Density-matrix bounds for chlorosilylene (HSiCl) as the orbital space grows

The model geometry is Cs, with these bond lengths in Å: Si–Cl 2.09; Si–H 1.54. Angle: H–Si–Cl 95°. H(M) is the Coulomb Hamiltonian of 10 electrons in the 5 highest filled orbitals of restricted Hartree–Fock/cc-pVDZ and the first M − 5 of their MP2 natural virtual orbitals, with 11 inner orbitals (9 a′, 2 a″) kept full. This finite model is defined by its integrals in double precision, and its lower bounds say nothing about the continuum.

Orbitals (Cs labels; main atomic weights; outer means beyond the valence shells):
1 (a′): σ(Si–Cl, Si–H); Si 3s 45%, Cl 3p 26%
2 (a′): σ(Si–Cl, Si–H); Cl 3p 57%, Si 3p 22%
3 (a″): Cl 3pπ
4 (a′): nonbonding; Cl 3p 78%, Si 3p 8%
5 (a′): mixed; Si 3p 45%, Si 3s 26%
6 (a″): Si 3pπ
7 (a′): σ*(Si–Cl); Si 3p 50%, Cl 3p 16%, non-valence 25%
8 (a′): partly outer
9 (a′): outer
10 (a″): outer Cl d

E(M) is its lowest singlet eigenvalue, in millihartree (mEh) from the Hartree–Fock determinant Φ, at −749.0111 hartree. How tight are the lower bounds at M = 6, 7, 8, 9 and 10, and does a bound for one space hold in the next?

Energy bounds are rounded outwards (lower ones down, upper ones up), and the tabulated MP2, CCSD and CCSD(T) energies towards E. The gaps and percentages that follow come from the printed numbers, and are rounded up where marked ≤.

⟨H⟩ is linear in the one- and two-electron density matrices (the moments), so its minimum under conditions that every state obeys is a lower bound, here certified in interval arithmetic. The minimizing moments are called the optimum. With annihilators a, occupations n = a†a and their total N, ⟨B†B⟩ ≥ 0 for any linear combination B of monomials aa (D), a†a† (Q) or a†a (G). For aaa (T1) or a†aa (T2), the three-electron terms cancel in ⟨B†B + BB†⟩ ≥ 0. The moments are spin-invariant, and obey the sum rules ⟨X(N − 10)⟩ = ⟨XS_z⟩ = 0 for X = 1 or a†a.

The MP2 occupations of orbitals 6 to 10 are 0.026, 0.023, 0.018, 0.013, 0.013. Full CI gives the trial states Ψ, which are numerically exact.
M | determinants | totally symmetric singlet functions | distinct moments | E ≤
6 | C(6,5)² = 36 | 13 | 204 | −9.8768
7 | C(7,5)² = 441 | 106 | 365 | −25.1650
8 | C(8,5)² = 3,136 | 616 | 616 | −40.5651
9 | C(9,5)² = 15,876 | 2,744 | 990 | −56.64
10 | C(10,5)² = 63,504 | 9,800 | 1,391 | −75.92

Lower bounds, each with its gap over the correlation energy −E(M) and its seconds (– was not run):
M | DQ | DQG | DQG+T1 | DQG+T1+T2
6 | −9.8769 (≤ 0.0011%, 0.03) | −9.8769 (≤ 0.0011%, 0.06) | −9.8769 (≤ 0.0011%, 0.1) | −9.8769 (≤ 0.0011%, 0.4)
7 | −58.7 (133%, 0.07) | −26.561 (5.5%, 0.1) | −25.716 (2.2%, 0.3) | −25.1797 (0.058%, 2.1)
8 | −150.6 (271%, 0.2) | −47.31 (17%, 0.3) | −44.16 (8.9%, 0.8) | −40.7190 (0.38%, 6.2)
9 | −327 (477%, 0.4) | −70.59 (25%, 0.8) | −61.99 (9.4%, 1.9) | –
10 | −740 (875%, 1.1) | −97.5 (28%, 1.8) | −83.87 (10%, 4.7) | –
At M = 6 there are only two holes, for which Q is exact.

At M = 7 (moments are uncertified), the DQG optimum violates T1, for example on orbitals 1 [σ(Si–Cl, Si–H)], 3 [Cl 3pπ], 5 [mixed], 6 [Si 3pπ] and 7 [σ*(Si–Cl)]. Take B₁ = a₅↑a₃↓a₃↑, B₂ = a₇↓a₇↑a₅↑, B₃ = a₆↓a₆↑a₁↑ and B₄ = a₆↓a₆↑a₅↑, with {B₁†, B₃} = {B₂†, B₃} = 0 (braces are anticommutators).
rounded mean of | Ψ | DQG
{B₁†, B₁} = n₃↑n₃↓n₅↑ + (1−n₃↑)(1−n₃↓)(1−n₅↑) = 1 − n₃↑ − n₃↓ − n₅↑ + n₃↑n₃↓ + n₃↑n₅↑ + n₃↓n₅↑ | 0.98219 | 0.98172
{B₂†, B₂} = n₅↑n₇↑n₇↓ + (1−n₅↑)(1−n₇↑)(1−n₇↓) | 0.01220 | 0.01356
{B₃†, B₃} = n₁↑n₆↑n₆↓ + (1−n₁↑)(1−n₆↑)(1−n₆↓) | 0.01143 | 0.01318
{B₄†, B₄} = n₅↑n₆↑n₆↓ + (1−n₅↑)(1−n₆↑)(1−n₆↓) | 0.00700 | 0.00699
{B₁†, B₂} = [n₅↑ + (1−n₅↑)]a†₃↑a†₃↓a₇↓a₇↑ = a†₃↑a†₃↓a₇↓a₇↑ | −0.01378 | −0.02150
{B₁†, B₄} = [n₅↑ + (1−n₅↑)]a†₃↑a†₃↓a₆↓a₆↑ = a†₃↑a†₃↓a₆↓a₆↑ | −0.04047 | −0.04488
{B₂†, B₄} = [n₅↑ + (1−n₅↑)]a†₇↑a†₇↓a₆↓a₆↑ = a†₇↑a†₇↓a₆↓a₆↑ | 0.00569 | 0.00693
{B₃†, B₄} = [n₆↑n₆↓ − (1−n₆↑)(1−n₆↓)]a†₁↑a₅↑ = −(1 − n₆↑ − n₆↓)a†₁↑a₅↑ | −0.00433 | −0.00556
For B = B₁ − 11B₂ + 10B₃ + 24B₄, the last column gives ⟨B†B + BB†⟩ = 0.98172 + 121×0.01356 + 100×0.01318 + 576×0.00699 + 22×0.02150 − 48×0.04488 − 528×0.00693 − 480×0.00556 = −0.04236, against 0.91127 in Ψ. Alone, this 4×4 block gains next to nothing.

At M = 7, the DQG optimum violates T2, for example on orbitals 1, 2 [σ(Si–Cl, Si–H)], 5 [mixed], 6 [Si 3pπ] and 7 [σ*(Si–Cl)]. Take B₁ = a†₇↓a₆↑a₂↑, B₂ = a†₆↓a₇↑a₅↑, B₃ = a†₆↓a₇↑a₁↑ and B₄ = a†₆↓a₇↑a₂↑, with {B₁†, B₂} = {B₁†, B₃} = 0.
rounded mean of | Ψ | DQG
{B₁†, B₁} = n₂↑n₆↑(1−n₇↓) + (1−n₂↑)(1−n₆↑)n₇↓ = n₇↓ + n₂↑n₆↑ − n₂↑n₇↓ − n₆↑n₇↓ | 0.01594 | 0.01649
{B₂†, B₂} = n₅↑(1−n₆↓)n₇↑ + (1−n₅↑)n₆↓(1−n₇↑) | 0.01343 | 0.01328
{B₃†, B₃} = n₁↑(1−n₆↓)n₇↑ + (1−n₁↑)n₆↓(1−n₇↑) | 0.00910 | 0.00783
{B₄†, B₄} = n₂↑(1−n₆↓)n₇↑ + (1−n₂↑)n₆↓(1−n₇↑) | 0.00500 | 0.00363
{B₁†, B₄} = −[n₂↑ + (1−n₂↑)]a†₆↑a†₆↓a₇↓a₇↑ = −a†₆↑a†₆↓a₇↓a₇↑ | −0.00569 | −0.00693
{B₂†, B₃} = [(1−n₆↓)n₇↑ − n₆↓(1−n₇↑)]a†₅↑a₁↑ = −(n₆↓ − n₇↑)a†₅↑a₁↑ | 0.00457 | 0.00507
{B₂†, B₄} = [(1−n₆↓)n₇↑ − n₆↓(1−n₇↑)]a†₅↑a₂↑ = −(n₆↓ − n₇↑)a†₅↑a₂↑ | −0.00222 | −0.00199
{B₃†, B₄} = [(1−n₆↓)n₇↑ − n₆↓(1−n₇↑)]a†₁↑a₂↑ = −(n₆↓ − n₇↑)a†₁↑a₂↑ | 0.00137 | 0.00184
For B = B₁ + B₂ − B₃ + 3B₄, the last column gives ⟨B†B + BB†⟩ = 0.01649 + 0.01328 + 0.00783 + 9×0.00363 − 6×0.00693 − 2×0.00507 − 6×0.00199 − 6×0.00184 = −0.00443, against 0.01865 in Ψ. Alone, this 4×4 block gives E ≥ −26.545, closing 1.1% of the gap.

At M = 8, the DQG optimum violates T1, for example on orbitals 2 [σ(Si–Cl, Si–H)], 5 [mixed], 7 [σ*(Si–Cl)] and 8 [partly outer]. Take B₁ = a₇↑a₅↑a₂↑ and B₂ = a₈↑a₅↑a₂↑.
rounded mean of | Ψ | DQG
{B₁†, B₁} = n₂↑n₅↑n₇↑ + (1−n₂↑)(1−n₅↑)(1−n₇↑) = 1 − n₂↑ − n₅↑ − n₇↑ + n₂↑n₅↑ + n₂↑n₇↑ + n₅↑n₇↑ | 0.0041 | 0.0032
{B₂†, B₂} = n₂↑n₅↑n₈↑ + (1−n₂↑)(1−n₅↑)(1−n₈↑) | 0.0039 | 0.0029
{B₁†, B₂} = [n₂↑n₅↑ − (1−n₂↑)(1−n₅↑)]a†₇↑a₈↑ = −(1 − n₂↑ − n₅↑)a†₇↑a₈↑ | 0.0025 | 0.0040
In the last column the cross term's size exceeds the Cauchy–Schwarz limit √(0.0032×0.0029) = 0.0030. For B = B₁ − B₂, ⟨B†B + BB†⟩ = 0.0032 + 0.0029 − 2×0.0040 = −0.0019, against 0.0030 in Ψ. Alone, this 2×2 block gives E ≥ −47.28, closing 0.4% of the gap.

At M = 8, the DQG optimum violates T2, for example on orbitals 2 [σ(Si–Cl, Si–H)], 4 [nonbonding], 5 [mixed], 7 [σ*(Si–Cl)] and 8 [partly outer]. Take B₁ = a†₈↓a₇↑a₅↑, B₂ = a†₄↓a₅↑a₂↑ and B₃ = a†₈↓a₈↑a₅↑.
rounded mean of | Ψ | DQG
{B₁†, B₁} = n₅↑n₇↑(1−n₈↓) + (1−n₅↑)(1−n₇↑)n₈↓ = n₈↓ + n₅↑n₇↑ − n₅↑n₈↓ − n₇↑n₈↓ | 0.0088 | 0.0067
{B₂†, B₂} = n₂↑(1−n₄↓)n₅↑ + (1−n₂↑)n₄↓(1−n₅↑) | 0.0045 | 0.0058
{B₃†, B₃} = n₅↑n₈↑(1−n₈↓) + (1−n₅↑)(1−n₈↑)n₈↓ | 0.0034 | 0.0014
{B₁†, B₂} = −[n₅↑ + (1−n₅↑)]a†₄↓a†₇↑a₈↓a₂↑ = −a†₄↓a†₇↑a₈↓a₂↑ | 0.0031 | 0.0036
{B₁†, B₃} = [n₅↑(1−n₈↓) − (1−n₅↑)n₈↓]a†₇↑a₈↑ = (n₅↑ − n₈↓)a†₇↑a₈↑ | 0.0022 | 0.0033
{B₂†, B₃} = −[n₅↑ + (1−n₅↑)]a†₂↑a†₈↓a₈↑a₄↓ = −a†₂↑a†₈↓a₈↑a₄↓ | −0.0004 | −0.0005
For B = B₁ − B₂ − 2B₃, the last column gives ⟨B†B + BB†⟩ = 0.0067 + 0.0058 + 4×0.0014 − 2×0.0036 − 4×0.0033 − 4×0.0005 = −0.0043, against 0.0103 in Ψ. Alone, this 3×3 block gives E ≥ −47.26, closing 0.7% of the gap.

The best bounds enclose the fall in E at each step. The last two columns name the first trial state that lies below the smaller space's lower bound.
step | at least | at most | undercuts DQG | undercuts DQ
6 → 7 | −9.8769 − (−25.1650) = 15.2881 | −9.8768 − (−25.1797) = 15.3029 | M = 7 | M = 7
7 → 8 | −25.1797 − (−40.5651) = 15.3854 | −25.1650 − (−40.7190) = 15.554 | M = 8 | M = 10
8 → 9 | −40.7190 − (−56.64) = 15.921 | −40.5651 − (−61.99) = 21.4249 | M = 9 | none here
9 → 10 | −61.99 − (−75.92) = 13.93 | −56.64 − (−83.87) = 27.23 | M = 10 | none here
So a bound does not carry over: the best one for M = 6, 7, 8 or 9 is provably false in the next space.

Floating-point approximations, and the side of E(M) on which the bounds put them:
M | MP2 | CCSD | CCSD(T)
6 | −6.4 above | −9.8768 undecided | −9.8768 undecided
7 | −18.5 above | −24.59 above | −25.040 above
8 | −31.9 above | −39.70 above | −40.460 above
9 | −44.6 above | −55.77 above | −56.50 above
10 | −58.9 above | −75.16 above | −75.72 above
With all 25 virtual orbitals, MP2 gives −181.2.